The spectral gap from a supersymmetric partner

(a) On the line let W = x³/4 − x²/2 and H₋ = −d²/dx² + W² − W′. Its gap Δ is the slowest relaxation rate of the diffusion dX = −2W(X)dt + √2·dB. Bound Δ.
(b) As in (a), with W = x³/2 − x²/2.

Bounds are rounded outwards (lower ones down, upper ones up). Percentages come from the rounded numbers as printed.

(a) With Q = d/dx + W, H₋ = Q†Q annihilates the normalizable exp(−∫W). QQ† has the same spectrum without that zero, so Δ is the lowest level of H = QQ† = −d²/dx² + V, with V = W² + W′. Here V = x⁶/16 − x⁵/4 + x⁴/4 + 3x²/4 − x.

The Bakry–Émery bound Δ ≥ inf 2W′ says nothing, as 2W′ = 3x²/2 − 2x gets down to about −0.67.

For real w(x), integrating ‖ψ′ + wψ‖² by parts gives H = A†A + U, with A = d/dx + w and U = V + w′ − w². As A†A ≥ 0, Δ ≥ inf U, and a number lies under U if the difference can be written with no negative term.

With w = bx + a, U = x⁶/16 − x⁵/4 + x⁴/4 + (3/4 − b²)x² − (2ab + 1)x + b − a², and inf U is largest near a = −0.573 and b = 0.863. For w = 43x/50 − 29/50,
  w′ = 43/50 and w² = 1849x²/2500 − 1247x/1250 + 841/2500
  U = x⁶/16 − x⁵/4 + x⁴/4 + 13x²/1250 − 3x/1250 + 1309/2500
  U − 13/25 = (1/16)x⁴(x − 2)² + (1/2500)(x − 3)² + x²/100 ≥ 0
so Δ ≥ 13/25 = 0.52.

No orthogonality is needed for an upper bound on the partner. Take ψ = φ = e^(−(x − 2/3)²/2), so that ψ′/φ = 2/3 − x. Averaging over the normalized φ², x is Gaussian with mean 2/3 and variance 1/2, so ⟨x⟩ = 2/3, ⟨x²⟩ = 17/18, ⟨x⁴⟩ = 739/324, ⟨x⁵⟩ = 1999/486 and ⟨x⁶⟩ = 49247/5832. Then
  kinetic = ⟨x² − 4x/3 + 4/9⟩ = 17/18 − 8/9 + 4/9 = 1/2
  potential = ⟨x⁶/16 − x⁵/4 + x⁴/4 + 3x²/4 − x⟩ = 49247/93312 − 1999/1944 + 739/1296 + 17/24 − 2/3 = 10391/93312
and Δ ≤ 1/2 + 10391/93312 = 57047/93312 < 0.612.

So 0.520 ≤ Δ ≤ 0.612, a gap of 15% of Δ itself. Numerically (uncertified) Δ ≈ 0.6021. On the same scale the lower bound misses it by 14%, and the upper by 1.6%.

(b) Here V = x⁶/4 − x⁵/2 + x⁴/4 + 3x²/2 − x.

The Bakry–Émery bound Δ ≥ inf 2W′ says nothing, as 2W′ = 3x² − 2x gets down to about −0.33.

With w = ax, U = x⁶/4 − x⁵/2 + x⁴/4 + (3/2 − a²)x² − x + a, and inf U is largest near a = 0.905. For w = x,
  w′ = 1 and w² = x²
  U = x⁶/4 − x⁵/2 + x⁴/4 + x²/2 − x + 1
  U − 1/2 = x⁶/4 − x⁵/2 + x⁴/4 + x²/2 − x + 1/2 = (x − 1)²(x⁴/4 + 1/2) ≥ 0
so Δ ≥ 1/2 = 0.5.

With w = bx + a, U = x⁶/4 − x⁵/2 + x⁴/4 + (3/2 − b²)x² − (2ab + 1)x + b − a², and inf U is largest near a = −0.412 and b = 1.23. For w = 61x/50 − 2/5,
  w′ = 61/50 and w² = 3721x²/2500 − 122x/125 + 4/25
  U = x⁶/4 − x⁵/2 + x⁴/4 + 29x²/2500 − 3x/125 + 53/50
  U − 419/400 = (x − 1)²(x⁴/4 + 1/100) + (1/625)(x − 5/4)² ≥ 0
so Δ ≥ 419/400 > 1.047.

Take ψ = φ = e^(−3(x − 1/3)²/4), so that ψ′/φ = 1/2 − 3x/2. Averaging over the normalized φ², x is Gaussian with mean 1/3 and variance 1/3, so ⟨x⟩ = 1/3, ⟨x²⟩ = 4/9, ⟨x⁴⟩ = 46/81, ⟨x⁵⟩ = 166/243 and ⟨x⁶⟩ = 856/729. Then
  kinetic = ⟨9x²/4 − 3x/2 + 1/4⟩ = 1 − 1/2 + 1/4 = 3/4
  potential = ⟨x⁶/4 − x⁵/2 + x⁴/4 + 3x²/2 − x⟩ = 214/729 − 83/243 + 23/162 + 2/3 − 1/3 = 623/1458
and Δ ≤ 3/4 + 623/1458 = 3433/2916 < 1.178.

So 1.047 ≤ Δ ≤ 1.178, a gap of 11% of Δ itself. Numerically (uncertified) Δ ≈ 1.1622. On the same scale the lower bounds 0.500 and 1.047 miss it by 57% and 9.9%, and the upper by 1.4%.